Completing the square for a quadratic-plus-quartic potential on the line

(a) A particle on the line has H = −d²/dx² + V with V = 9x⁴ − x²/4 (ħ²/2m = 1). E₀ is its lowest energy. Bound E₀ from below by factorizing H, and from above by a trial state.
(b) E₀ is its lowest energy among odd states. The rest is as in (a).

Bounds are rounded outwards (lower ones down, upper ones up). Gaps, and the percentages by which bounds miss, come from the rounded numbers as printed.

(a) The ground state has no node, so work among even states. By symmetry all formulas are written for x > 0.

For real W(x), integrating ‖ψ′ + Wψ‖² by parts gives H = A†A + U, with A = d/dx + W and U = V + W′ − W² (W(0) = 0 leaves no boundary term). As A†A ≥ 0, E₀ ≥ inf U, and a number lies under U if the difference can be written with no negative term.

With W = ax, U = 9x⁴ − (a² + 1/4)x² + a, and inf U is largest near a = 2.04. For W = 2x,
  W′ = 2 and W² = 4x²
  U = 9x⁴ − 17x²/4 + 2
  U − 863/576 = 9x⁴ − 17x²/4 + 289/576 = 9(x² − 17/72)² ≥ 0
so E₀ ≥ 863/576 > 1.4982.

With W = bx² + ax, U = (9 − b²)x⁴ − 2abx³ − (a² + 1/4)x² + 2bx + a, and inf U is largest near a = 1.92 and b = 1.08. For W = 6x²/5 + 19x/10,
  W′ = 12x/5 + 19/10 and W² = 36x⁴/25 + 114x³/25 + 361x²/100
  U = 189x⁴/25 − 114x³/25 − 193x²/50 + 12x/5 + 19/10
  U − 19/10 = 189x⁴/25 − 114x³/25 − 193x²/50 + 12x/5 = x(x − 2/3)²(189x/25 + 2159/400) + (49/400)x(x − 2/21)² ≥ 0
so E₀ ≥ 19/10 = 1.9.

Upper bound. The mean energy of any trial state is at least E₀. The state ψ = e^(−ax²/2) has ⟨xⁿ⁺²⟩/⟨xⁿ⟩ = (n + 1)/(2a), and kinetic energy a/2. So ⟨H⟩ = a/2 + 27/(4a²) − 1/(8a), which has a minimum near a = 2.97, and a = 3 gives E₀ ≤ 3/2 + 3/4 − 1/24 = 53/24 < 2.2084.

A more flexible state does better. Take ψ = (1 + 4x²/3)φ with φ = e^(−9x²/4), so that ψ′/φ = −6x³ − 11x/6. Averaging over the normalized φ², ⟨xⁿ⁺²⟩/⟨xⁿ⟩ = (n + 1)/9, so ⟨x²⟩ = 1/9, ⟨x⁴⟩ = 1/27, ⟨x⁶⟩ = 5/243 and ⟨x⁸⟩ = 35/2187. Then
  norm = ⟨16x⁴/9 + 8x²/3 + 1⟩ = 16/243 + 8/27 + 1 = 331/243
  kinetic = ⟨36x⁶ + 22x⁴ + 121x²/36⟩ = 20/27 + 22/27 + 121/324 = 625/324
  potential = ⟨16x⁸ + 212x⁶/9 + 25x⁴/3 − x²/4⟩ = 560/2187 + 1060/2187 + 25/81 − 1/36 = 331/324
and E₀ ≤ (625/324 + 331/324)/(331/243) = 717/331 < 2.1662.

So 1.9000 ≤ E₀ ≤ 2.1662, a gap of 12% of the zero-point energy (2.16). Numerically (uncertified) E₀ ≈ 2.16189. On the same scale the lower bounds 1.4982 and 1.9000 miss it by 31% and 12%, and the upper bounds 2.2084 and 2.1662 by 2.2% and 0.20%. In the numerical state, and for the last W, ⟨A†A⟩ makes up 4% of E₀ − 19/10 and ⟨U − 19/10⟩ the other 96%.

(b) Writing ψ = xf(|x|) makes f a radial function in 3 dimensions, with ∇²f = f″ + 2f′/x and weight x². Below, x stands for |x|.

For real W(x), integrating ‖f′ + Wf‖² by parts gives H = A†A + U, with A = d/dx + W and U = V + div W − W², where div W = W′ + 2W/x (it is enough to treat f that vanish near x = 0).

With W = ax, U = 9x⁴ − (a² + 1/4)x² + 3a, and inf U is largest near a = 2.97. For W = 3x,
  div W = 9 and W² = 9x²
  U = 9x⁴ − 37x²/4 + 9
  U − 33/5 = 9x⁴ − 37x²/4 + 12/5 = 9(x² − 37/72)² + 67/2880 ≥ 0
so E₀ ≥ 33/5 = 6.6.

With W = bx² + ax, U = (9 − b²)x⁴ − 2abx³ − (a² + 1/4)x² + 4bx + 3a, and inf U is largest near a = 2.44 and b = 1.07. For W = x² + 5x/2,
  div W = 4x + 15/2 and W² = x⁴ + 5x³ + 25x²/4
  U = 8x⁴ − 5x³ − 13x²/2 + 4x + 15/2
  U − 36/5 = 8x⁴ − 5x³ − 13x²/2 + 4x + 3/10 = x(x − 4/5)²(8x + 39/5) + (43/50)(x − 124/215)² + 749/53750 ≥ 0
so E₀ ≥ 36/5 = 7.2.

Upper bound. The state f = e^(−ax²/2) has ⟨xⁿ⁺²⟩/⟨xⁿ⟩ = (n + 3)/(2a), and kinetic energy 3a/2. So ⟨H⟩ = 3a/2 + 135/(4a²) − 3/(8a), which has a minimum near a = 3.53, and a = 7/2 gives E₀ ≤ 21/4 + 135/49 − 3/28 = 387/49 < 7.898.

A more flexible state does better. Take f = (1 + 4x²/3)φ with φ = e^(−5x²/2), so that f′/φ = −20x³/3 − 7x/3. Averaging over the normalized φ², ⟨xⁿ⁺²⟩/⟨xⁿ⟩ = (n + 3)/10, so ⟨x²⟩ = 3/10, ⟨x⁴⟩ = 3/20, ⟨x⁶⟩ = 21/200 and ⟨x⁸⟩ = 189/2000. Then
  norm = ⟨16x⁴/9 + 8x²/3 + 1⟩ = 4/15 + 4/5 + 1 = 31/15
  kinetic = ⟨400x⁶/9 + 280x⁴/9 + 49x²/9⟩ = 14/3 + 14/3 + 49/30 = 329/30
  potential = ⟨16x⁸ + 212x⁶/9 + 25x⁴/3 − x²/4⟩ = 189/125 + 371/150 + 5/4 − 3/40 = 15481/3000
and E₀ ≤ (329/30 + 15481/3000)/(31/15) = 48381/6200 < 7.804.

So 7.200 ≤ E₀ ≤ 7.804, a gap of 7.7% of the height above the bottom of the well (7.80). Numerically (uncertified) E₀ ≈ 7.7949. On the same scale the lower bounds 6.600 and 7.200 miss it by 15% and 7.6%, and the upper bounds 7.898 and 7.804 by 1.3% and 0.12%. In the numerical state, and for the last W, ⟨A†A⟩ makes up 4% of E₀ − 36/5 and ⟨U − 36/5⟩ the other 96%.